A one-dimensional cluster A₂B₂ with contact forces

The real line holds two bosons A of mass 2 and two bosons B of mass 9. H = Σpᵢ²/2mᵢ + Σgᵢⱼδ(xᵢ − xⱼ) over six pairs (ħ = 1), where g(AA) = −1, g(AB) = −2 and g(BB) = 0. Is A₂B₂ stable, and where is the bottom E of its spectrum?

Decimal bounds, including those on the margin of stability, are rounded outwards (lower ones down, upper ones up). Percentages come from the printed bounds.

A pair of reduced mass μ has the cusp exp(−κ|x|), with κ = −μg: κ(AA) = 1 × 1 = 1, κ(AB) = 2 × 18/11 = 36/11 and κ(BB) = 0 × 9/2 = 0. So A₂ is bound at −½ × 1 × 1 = −1/2 and AB is bound at −½ × 36/11 × 2 = −36/11.

Hall–Post: the internal kinetic energy is the sum of the pairs' relative ones with weights (mᵢ + mⱼ)/22, and each weight divides that pair's energy. That gives E ≥ −(1/2)/(2/11) − 4 × (36/11)/(1/2) = −1273/44 ≥ −28.9319.

Barta: E is at least the least Hψ/ψ of any positive ψ. The product ψ of the six cusps cancels every δ, and decays in each gap at the rate a = Σκ of the pairs spanning it. With vᵢ = −∂ᵢ ln ψ/mᵢ, the four orderings up to reflection have
ordering | a | v | Hψ/ψ = −Σ½mv² | probability, rounded to sum to 1
AABB | 83/11, 144/11, 72/11 | −83/22, −61/22, 8/11, 8/11 | −6889/484 − 3721/484 − 288/121 − 288/121 = −587/22 | 0.2228
ABAB | 83/11, 83/11, 72/11 | −83/22, 0, 1/2, 8/11 | −6889/484 − 1/4 − 288/121 = −371/22 | 0.3867
ABBA | 83/11, 83/11, 83/11 | −83/22, 0, 0, 83/22 | −6889/484 − 6889/484 = −6889/242 | 0.1677
BAAB | 72/11, 83/11, 72/11 | −8/11, −1/2, 1/2, 8/11 | −288/121 − 1/4 − 1/4 − 288/121 = −1273/242 | 0.2228
The least value, in ABBA, proves E ≥ −6889/242 ≥ −28.4670. The probabilities go as 1/Πa, halved for ABBA and BAAB with no separate mirror image, and averaging with their unrounded values gives E ≤ −18.4116.

The v need not be a gradient. Squaring ∂ᵢ + mᵢvᵢ proves E ≥ −max Σ½mv² whenever the separation speeds of two neighbours, before and after their exchange, add up to at least −2g: 2 for AA, 4 for AB and 0 for BB. The optimum rounds to this, with v reversed and negated in mirror images.
ordering | v | Σ½mv²
AABB | −3.38, −2.38, 0.64, 0.64 | 20.7752
ABAB | −3.54, −0.54, 0.44, 1.22 | 20.7352
ABBA | −3.22, 0, 0, 3.22 | 20.7368
BAAB | −1.5, −0.5, 0.5, 1.5 | 20.75
In AABB, for instance, AA has 2 × 1 = 2, AB has 3.02 + 0.98 = 4 with ABAB and BB has 2 × 0 = 0. Hence E ≥ −20.7752.

For an upper bound, let the rate in a gap depend freely on the two groups that it separates: a = 6.9 for A–AB₂, 9 for B–A₂B, 12.2 for A₂–B₂ and 9.7 for AB–AB.
ordering | probability | v | Σ½mv² | contacts Σga
AABB | 0.2809 | −3.45, −2.65, 16/45, 1 | 23.99 | −6.9 − 24.4 = −31.3
ABAB | 0.3533 | −3.45, −14/45, 0.35, 1 | 16.96 | −13.8 − 19.4 − 18 = −51.2
ABBA | 0.2304 | −3.45, −14/45, 14/45, 3.45 | 24.68 | −13.8 − 13.8 = −27.6
BAAB | 0.1354 | −1, −0.35, 0.35, 1 | 9.245 | −18 − 9.7 − 18 = −45.7
The unrounded entries give E ≤ −19.7590, and sums of 3, 8 and 24 such functions, with identical particles told apart and then symmetrized, give −19.9456, −20.0648 and −20.0802 (1.4 s).

Against E ≤ −20.0802, relative gaps are 44% for Hall–Post, 42% for Barta and 3.3% for the unrounded v, whose bound is −20.7500 (10 ms). Uncertified, the optimum's multipliers (and the trial state) give probability 0.317 (0.351) to ABAB, 0.328 (0.297) to AABB and 0.271 (0.238) to ABBA, the trial state's three likeliest orderings, while ⟨δ⟩ is 3.42 (3.33) for AA, 4.76 (4.60) for AB and 3.64 (4.41) for BB.

The same bound on the fragments gives thresholds of at least −8.6285 for B + A₂B, at least −8.3120 for A + AB₂, −72/11 for AB + AB and −1/2 for A₂ + B₂. So A₂B₂ is stable, by at least 11.4517, or about 57% of |E|.